Ground-state bootstrap of coupled anharmonic modes

On the whole of ℝ², with ħ = 1, H = ½(p_x² + p_y²) + V and
  V = x² + x⁴ − 0.5y² + 0.1y⁴ + 0.1x − 0.25x²y² + 0.1x³.
Bound the ground energy E₀ on both sides.

Bounds, including derived ones, are rounded outwards (lower ones down, upper ones up). Widths and growth factors come from the printed numbers, and keep two significant digits.

The ground state is invariant under y → −y. The partial derivatives of V are
  V_x = 4x³ − 0.5xy² + 0.3x² + 2x + 0.1
  V_y = −0.5x²y + 0.4y³ − y
Stationarity, ⟨[H, O]⟩ = 0, gives
  O = xp_x: ⟨p_x²⟩ = 4⟨x⁴⟩ − 0.5⟨x²y²⟩ + 0.3⟨x³⟩ + 2⟨x²⟩ + 0.1⟨x⟩
  O = yp_y: ⟨p_y²⟩ = −0.5⟨x²y²⟩ + 0.4⟨y⁴⟩ − ⟨y²⟩
  O = p_x: 4⟨x³⟩ − 0.5⟨xy²⟩ + 0.3⟨x²⟩ + 2⟨x⟩ + 0.1 = 0
So E₀ = ⟨ε⟩, with ε = 3x⁴ − 0.75x²y² + 0.3y⁴ + 0.25x³ + 2x² − y² + 0.15x.

Every state has ⟨O†O⟩ ≥ 0, and the ground state also has ⟨O†[H, O]⟩ ≥ 0, as O cannot lower its energy. For O = ∂_x + W, with a polynomial W, these are ⟨P⟩ ≥ 0 and ⟨N⟩ ≥ 0, where
  P = xV_x + W² − W_x, N = ½V_xx − 2WV_x + 0.5|∇W|², and likewise in the other variables.

From below:
  O = ∂_x + 1.4x − 0.1x²: P₁ = 4.01x⁴ − 0.5x²y² + 0.02x³ + 3.96x² + 0.3x − 1.4
  O = ∂_y + 0.2y: P₂ = −0.5x²y² + 0.4y⁴ − 0.96y² − 0.2
  ε − 0.5P₁ − 0.5P₂ = 0.995x⁴ − 0.25x²y² + 0.1y⁴ + 0.24x³ + 0.02x² − 0.52y² + 0.8
This equals −0.1 + vᵀGv, where the positive pivots of G's Gaussian elimination show that it is a sum of squares:
  v = (y², x², x, 1), G = [0.1, −0.125, 0, −0.26; −0.125, 0.995, 0.12, −0.04; 0, 0.12, 0.1, 0; −0.26, −0.04, 0, 0.9], pivots ≈ 0.10, 0.84, 0.083, 0.032
Hence E₀ ≥ −0.1.

From above:
  O = ∂_x + 2.6x: N₃ = −20.8x⁴ + 2.6x²y² − 1.56x³ − 4.4x² − 0.25y² − 0.22x + 4.38
  O = ∂_y + y: N₄ = x²y² − 0.8y⁴ − 0.25x² + 2.6y²
  −ε − 0.22N₃ − 0.39N₄ + 0.02V_x = 1.576x⁴ − 0.212x²y² + 0.012y⁴ + 0.1732x³ − 0.01xy² − 0.9285x² + 0.041y² − 0.0616x − 0.9616
This equals −1.15 + vᵀGv:
  v = (y², x², x, 1), G = [0.012, −0.106, −0.005, 0.0205; −0.106, 1.576, 0.0866, −0.47; −0.005, 0.0866, 0.0115, −0.0308; 0.0205, −0.47, −0.0308, 0.1884], pivots ≈ 0.012, 0.64, 0.0066, 0.021
Hence E₀ ≤ 1.15.

Give weight 1 to x and y and weight 2 to each momentum. Both conditions, for all O up to a total weight, and stationarity, for products of two such O, form a semidefinite program in the moments. Its least and greatest ⟨H⟩ bound E₀, and its duals are checked exactly. The width between the bounds is relative to the zero-point energy, E₀ − min V ≈ 1.30.

constraints | free moments | lower | upper | width | seconds
⟨V⟩ with position moments only | 8 | −0.6317 | none | — | 0.02
weight 2, without ⟨O†[H, O]⟩ ≥ 0 | 7 | 0.003 | none | — | 0.03
weight 2 (8 operators) | 10 | 0.003 | 1.11 | 0.85 | 0.03
weight 3 (16 operators) | 20 | 0.625 | 0.83 | 0.16 | 0.07
weight 4 (30 operators) | 30 | 0.6670 | 0.737 | 0.054 | 0.2
weight 5 (50 operators) | 48 | 0.668044 | 0.6760 | 0.0061 | 0.8
weight 6 (80 operators) | 65 | 0.66806268 | 0.66822 | 1.2×10⁻⁴ | 3
weight 7 (120 operators) | 93 | 0.66806318 | 0.66806358 | 3.1×10⁻⁷ | 13

Trial states give E₀ ≤ 0.6718 (Hartree product) and E₀ ≤ 0.66806321 (44 oscillator states a variable). The bootstrap's upper bound passes the first at weight 6.

With constraints left out at weight 6, each bound's distance from the opposite end of the best interval, [0.66806318, 0.66806321], grows by the factor in brackets:

restriction | lower | upper
no product of two momenta | 0.668015 (×91) | 0.723 (×350)
no O above weight 2 mixes variables | 0.6665 (×2900) | 0.715 (×300)
⟨O†O⟩ only to weight 5 | 0.6680605 (×5.1) | 0.6695 (×9.2)
no O of weight 6 acts on x | 0.6680550 (×15) | 0.66839 (×2.1)
no O of weight 6 acts on y | 0.668044 (×36) | 0.6759 (×50)

The same constraints bound other means. The further columns are uncertified.

mean of | certified at weight 6 | a loose optimum at weight 2, without ⟨O†[H, O]⟩ ≥ 0 | Hartree product state
x | [−0.04457, −0.04455] | −0.043 | −0.044
x² | [0.25764, 0.25765] | 0.36 | 0.26
y² | [1.74174, 1.74199] | 3.02 | 1.73
x²y² | [0.47947, 0.47955] | 1.09 | 0.44
x⁴ | [0.18376, 0.18377] | 0.13 | 0.18
p_x² | [0.99623, 0.99626] | 0.69 | 1.00

The covariance of x² and y² is in [0.03064, 0.03081], so they are correlated. The variance of y is at least 1.741, so the dipole sum rule makes its polarizability at least 4 × 1.741² ≥ 12.124. The harmonic approximation min V + ½Σω, with min V ≈ −0.632 and ω ≈ 0.91, 1.43, gives 0.538, which is provably too low.